Heat-bath dynamics of the paths of a 3-state Markov chain

A doubly infinite sequence of the letters a, b, c is a stationary Markov chain, whose transition matrix is [[1,2,1], [3,0,1], [0,4,0]]/4. At rate 1 each site is redrawn given all the others. Bound the generator's gap Δ in equilibrium.

All bounds are rounded outwards (lower ones down, upper ones up). The percentage width comes from the printed bounds, as does the percentage after “at least”, which is rounded down.

Minus the generator is H = Σhᵢ, with projectors hᵢ = 1 − (conditional average over site i). In each context, with a dot for that site, the odds of a:b:c are
1:6:0 in a·a
1:0:2 in a·b
1:2:0 in a·c
3:0:2 in b·b
Elsewhere its value is forced.
The moves connect all fillings of 3 or more sites, so only constants are invariant.

On 2 free sites (in parentheses) between fixed ones, the nonzero blocks of H are
a(aa,ab,ba,cb)a: [[36,−18,−18,0], [−3,17,0,−14], [−3,0,3,0], [0,−7,0,7]]/21, characteristic polynomial x(x − 1)(147x² − 294x + 25), eigenvalues 0, (21 − √366)/21, 1, (21 + √366)/21
a(aa,ac,ba,bc)b: [[160,−70,−90,0], [−35,105,0,−70], [−15,0,57,−42], [0,−35,−63,98]]/105, characteristic polynomial x(x − 2)(315x² − 630x + 299), eigenvalues 0, 0.775, 1.23, 2
a(aa,ab,ba,cb)c: [[32,−14,−18,0], [−7,21,0,−14], [−3,0,3,0], [0,−7,0,7]]/21, characteristic polynomial x(x − 1)(63x² − 126x + 13), eigenvalues 0, (21 − 5√14)/21, 1, (21 + 5√14)/21
b(aa,ab,cb)a: [[30,−30,0], [−5,19,−14], [0,−21,21]]/35, characteristic polynomial x(35x² − 70x + 33), eigenvalues 0, (35 − √70)/35, (35 + √70)/35
b(aa,ac)b (and 1 more with this spectrum): [[2,−2], [−1,1]]/3, eigenvalues 0, 1
b(aa,ab,cb)c: [[10,−10,0], [−5,11,−6], [0,−9,9]]/15, characteristic polynomial x(15x² − 30x + 13), eigenvalues 0, (15 − √30)/15, (15 + √30)/15

The transfer matrix on a, b, c is [[1,2,1], [3,0,1], [0,4,0]]/4. From (2x + 1)(4x + 1)(x − 1) = 0 its top eigenvalue is 1, with left vector (2, 2, 1) and right (1, 1, 1). So P(aa) = 1/10, P(ab) = 1/5, P(ac) = 1/10, P(ba) = 3/10, P(bc) = 1/10, P(cb) = 1/5.

Upper bounds. A test function Σₓe^(ikx)uₓ gives Δ ≤ f/S, its Dirichlet form over its variance, per site. Below, [w] is 1 where the string w occurs and 0 elsewhere. For u = [b] at k = π, f sums probability × rate × |change|² over one direction of each move that contributes: a(b→a)a 3/20 × 1/7 × 1; a(b→a)c 1/20 × 1/3 × 1. S is the Fourier sum of the covariances at all distances. The best few distinct bounds from each length of string, with k the best multiple of π/2 or π/3 for each u:
u | mean | covariance at distance 0, 1, … | k | S | f | Δ ≤
[a] | 2/5 | 6/25, −3/50, 3/200 | π | 2/5 | 23/175 | 23/70
[b] | 2/5 | 6/25, −4/25, 9/100 | π | 14/15 | 4/105 | 2/49
[a] − [b] | 0 | 4/5, −2/5, 1/5 | π | 12/5 | 43/175 | 43/420
[b] − [c] | 1/5 | 14/25, −17/50, 37/200 | π | 2 | 23/175 | 23/350
[ab] | 1/5 | 4/25, −1/25, 7/200 | π | 2/5 | 23/175 | 23/70
[ba] | 3/10 | 21/100, −9/100, 9/400 | π | 9/20 | 57/700 | 19/105
[bab] | 3/20 | 51/400, −9/400, 27/800 | π | 27/80 | 323/2800 | 323/945
[bac] | 3/40 | 111/1600, −9/1600, −9/1600 | 2π/3 | 201/2080 | 17/560 | 0.315
Optimizing u on 2, 3, 4, 5, 6 sites (3, 6, 12, 24, 48 parameters, 0.06 s) gives Δ ≤ 0.0330, 0.02015, 0.01987, 0.01980, 0.01974 at k = π.

Lower bounds. Let εₘ be the least nonzero level of m consecutive terms with the worst fixed boundary. Terms more than 1 apart commute, so their products are ≥ 0, and ‖h‖ ≤ 1. Squaring the block and adding its translates, as Knabe did, then gives Δ ≥ (mεₘ − 1)/(m − 1), which no length below makes positive. More flexibly, a semidefinite program makes Σᵢⱼhᵢhⱼ/(m − |i − j|) − γΣhᵢ/m + Y⊗1 − 1⊗Y ≥ 0 on the block, where Y acts on the excited states of m − 1 terms, within each class of strings that they connect. Over all translates Y cancels and only distant products are missing, so H² ≥ γH and Δ ≥ γ.
m | largest matrix | εₘ ≥ | that boundary | unknowns in Y | γ | seconds
2 | 4 | 0.0889 | a…a | 4 | fails (≈ −0.77) | 0.02
3 | 8 | 0.0349 | a…a | 26 | fails (≈ −0.068) | 0.02
4 | 16 | 0.0328 | b…a | 126 | 0.00784 | 0.07
5 | 32 | 0.0291 | a…a | 550 | 0.0174 | 0.2
6 | 64 | 0.0277 | a…c | 2294 | 0.01917 | 5
7 | 128 | 0.0254 | a…c | – | not run | 0.04
8 | 256 | 0.0244 | a…c | – | not run | 0.2

What mattered at m = 5. Each version of that inequality is limited by a worst block state (uncertified), whose products at distance 0, 1, … add up to about the best γ, in units of its energy. With Y = 0 it has 1, 20, 27, 30, 22% of its energy on successive terms, whereas Y forces equal shares.
version | % of its energy in the leading contexts | products by distance | γ
Y = 0 | a·a: 81, a·c: 10, a·b: 6, b·b: 3 | 1.000, −1.257, 0.075, 0.002, ≈0 | none
no products beyond distance 1 | a·a: 85, a·c: 11, a·b: 3, b·b: 1 | 1.000, −1.259 | none
full | a·a: 80, a·c: 13, a·b: 6, b·b: 1 | 1.0000, −1.1406, 0.1535, 0.0041, 0.0004 | 0.0174

So 0.01917 ≤ Δ ≤ 0.01974, a width of 2.9% of the upper bound. The level ε₈ exceeds Δ by at least 23%.